What does it cost to align the spins of Mo¹²⁺?

Mo¹²⁺ (zinc-like molybdenum) has 30 electrons and a fixed nucleus, with H = Σᵢ(−½∇ᵢ² − 42/rᵢ) + W (continuum, nonrelativistic, atomic units), where W sums 1/rᵢⱼ over 435 pairs. Bound the lowest energy E(S) at total spin S = 0, 2, 5, 7, 9, 10, 11, 14 and 15, and compare it with the ground state's, E₀.

Bounds, including those on the percentage cost of full polarization, are rounded outwards (lower ones down, upper ones up). Gaps and percentages come from the printed numbers.

The Hartree–Fock determinant [Ar] 3d¹⁰ 4s² ¹S gives E₀ ≤ −3929. A multiplet of spin S or more has a component with 15 + S electrons up and 15 − S down, which fill levels separately. Without W, shell n holds n² of each at −882/n²:

S | up, by shell | down, by shell | Σ 1/(2n²) | E(S) ≥
0 | 1 + 4 + 9 + 1 | 1 + 4 + 9 + 1 | 49/16 | −5403
2 | 1 + 4 + 9 + 3 | 1 + 4 + 8 | 875/288 | −5360
5 | 1 + 4 + 9 + 6 | 1 + 4 + 5 | 427/144 | −5231
7 | 1 + 4 + 9 + 8 | 1 + 4 + 3 | 35/12 | −5145
9 | 1 + 4 + 9 + 10 | 1 + 4 + 1 | 413/144 | −5060
10 | 1 + 4 + 9 + 11 | 1 + 4 | 91/32 | −5017
11 | 1 + 4 + 9 + 12 | 1 + 3 | 11/4 | −4851
14 | 1 + 4 + 9 + 15 | 1 | 79/32 | −4355
15 | 1 + 4 + 9 + 16 | 0 | 2 | −3528

This already excludes S = 15 for the ground state. Smearing the 30 electrons to Gaussians of width s lowers their repulsion, and their difference from a screening charge (charges q shaped like exp(−r²/a²)) has a positive Coulomb energy. Dropping that square gives Onsager's inequality W ≥ Σᵢu(rᵢ) − D, with u(r) = maxₛ[Σq erf(r/√(a² + s²))/r − 1/(√(2π)s)] and D = ΣΣqq′/√(π(a² + a′²)). That leaves independent electrons, whose lowest levels we add up. In −½∇² − 42/r + u with no condition on the spin, (q, a) = (1.8, 0.036), (6.3, 0.11), (15, 0.31), (6.8, 0.61) gives D ≤ 1300.79 and, per electron, the lower bounds 1s² −732.59, 2s² −112.07, 2p⁶ −104.92, 3s² −27.44, 3p⁶ −24.54, 3d¹⁰ −19.04, 4s² −10.63, so E₀ ≥ −2732.62 − 1300.79 ≥ −4034.

Refitting the screening for each S, and taking a determinant of that spin, brackets each excitation energy:

S | determinant | E(S) ≤ | E(S) ≥ | E(S) − E₀
0 | [Ar] 3d¹⁰ 4s² | −3929 | −4034 | 0 to 105
2 | [Ar] 3d⁹ 4s 4p² | −3920 | −4023 | 0 to 114
5 | [Ar] 3d⁶ 4s 4p³ 4d² | −3888 | −3986 | 0 to 146
7 | [Ne] 3s² 3p⁵ 3d⁵ 4s 4p³ 4d⁴ | −3858 | −3953 | 0 to 176
9 | [Ne] 3s² 3p³ 3d⁵ 4s 4p³ 4d⁵ 4f | −3819 | −3909 | 20 to 215
10 | [Ne] 3s 3p³ 3d⁵ 4s 4p³ 4d⁵ 4f² | −3796 | −3883 | 46 to 238
11 | 1s² 2s² 2p⁵ 3s 3p³ 3d⁵ 4s 4p³ 4d⁵ 4f³ | −3691 | −3774 | 155 to 343
14 | 1s² 2s 2p³ 3s 3p³ 3d⁵ 4s 4p³ 4d⁵ 4f⁶ | −3353 | −3417 | 512 to 681
15 | 1s 2s 2p³ 3s 3p³ 3d⁵ 4s 4p³ 4d⁵ 4f⁷ | −2600 | −2649 | 1280 to 1434

Here are the certificates for four of these rows. For S = 7, (q, a) = (1.8, 0.036), (6.5, 0.11), (11.5, 0.3), (10.2, 0.79) and D ≤ 1149.50 (the unrounded sum of self-energies near 35.9, 153, 176, 52.5 and cross terms near 114, 77.3, 26.2, 264, 93.8, 157). For S = 9, (q, a) = (1.8, 0.036), (6.4, 0.11), (9.6, 0.28), (12.2, 0.77) and D ≤ 1111.43 (the unrounded sum of self-energies near 35.9, 149, 131, 77.1 and cross terms near 112, 69.1, 32.1, 230, 113, 161). For S = 11, (q, a) = (1.8, 0.036), (5.5, 0.11), (8.7, 0.27), (13.9, 0.75) and D ≤ 1029.40 (the unrounded sum of self-energies near 35.9, 110, 112, 103 and cross terms near 96.5, 64.9, 37.6, 185, 114, 171). For S = 15, (q, a) = (1.2, 0.051), (3.5, 0.12), (8.3, 0.29), (16.9, 0.7) and D ≤ 823.97 (the unrounded sum of self-energies near 11.3, 40.7, 94.8, 163 and cross terms near 36.3, 38.2, 32.6, 104, 94.0, 209). Lower bounds on the filled levels:

subshell | S = 7 | S = 9 | S = 11 | S = 15
1s | 1↑ 1↓ −739.94 | 1↑ 1↓ −742.17 | 1↑ 1↓ −750.02 | 1↑ −784.04
2s | 1↑ 1↓ −119.16 | 1↑ 1↓ −121.10 | 1↑ 1↓ −125.94 | 1↑ −140.84
2p | 3↑ 3↓ −112.12 | 3↑ 3↓ −114.12 | 3↑ 2↓ −119.52 | 3↑ −137.01
3s | 1↑ 1↓ −31.94 | 1↑ 1↓ −33.15 | 1↑ −35.05 | 1↑ −39.52
3p | 3↑ 2↓ −29.15 | 3↑ −30.41 | 3↑ −32.44 | 3↑ −37.48
3d | 5↑ −24.08 | 5↑ −25.46 | 5↑ −27.74 | 5↑ −33.44
4s | 1↑ −12.04 | 1↑ −12.41 | 1↑ −12.98 | 1↑ −14.03
4p | 3↑ −10.98 | 3↑ −11.34 | 3↑ −11.93 | 3↑ −13.07
4d | 4↑ −9.15 | 5↑ −9.50 | 5↑ −10.09 | 5↑ −11.21
4f | empty | 1↑ −7.46 | 3↑ −7.94 | 7↑ −8.63

So E(7) ≥ −2802.53 − 1149.50 ≥ −3953, E(9) ≥ −2797.48 − 1111.43 ≥ −3909, E(11) ≥ −2743.63 − 1029.40 ≥ −3774 and E(15) ≥ −1824.77 − 823.97 ≥ −2649. As −3909 > −3929, every ground state of Mo¹²⁺ has S ≤ 8. S = 7 is not excluded: its determinant is 71 above the best one, but its gap is 95. Between neighbouring rows the bounds prove E(10) < E(11), E(11) < E(14) and E(14) < E(15).

Each gap, split by evaluating the steps in the determinant, against its exchange energy X (uncertified):

S | gap | smearing loss | dropped square | the rest | X | gap/X
0 | 105 | 46 | 57 | 2 | 113 | 0.93
2 | 103 | 45 | 56 | 2 | 111 | 0.93
5 | 98 | 43 | 54 | 1 | 109 | 0.90
7 | 95 | 41 | 52 | 2 | 107 | 0.89
9 | 90 | 39 | 50 | 1 | 107 | 0.84
10 | 87 | 38 | 48 | 1 | 107 | 0.81
11 | 83 | 35 | 45 | 3 | 104 | 0.80
14 | 64 | 27 | 36 | 1 | 98.6 | 0.65
15 | 49 | 18 | 30 | 1 | 89.5 | 0.55

From S = 0 to 15 the antiparallel pairs, which no Fermi hole keeps apart, go from 225 to 0, and the smearing loss from 41% to 20% of X. Full polarization costs between 32.5% and 35.6% of the total binding energy.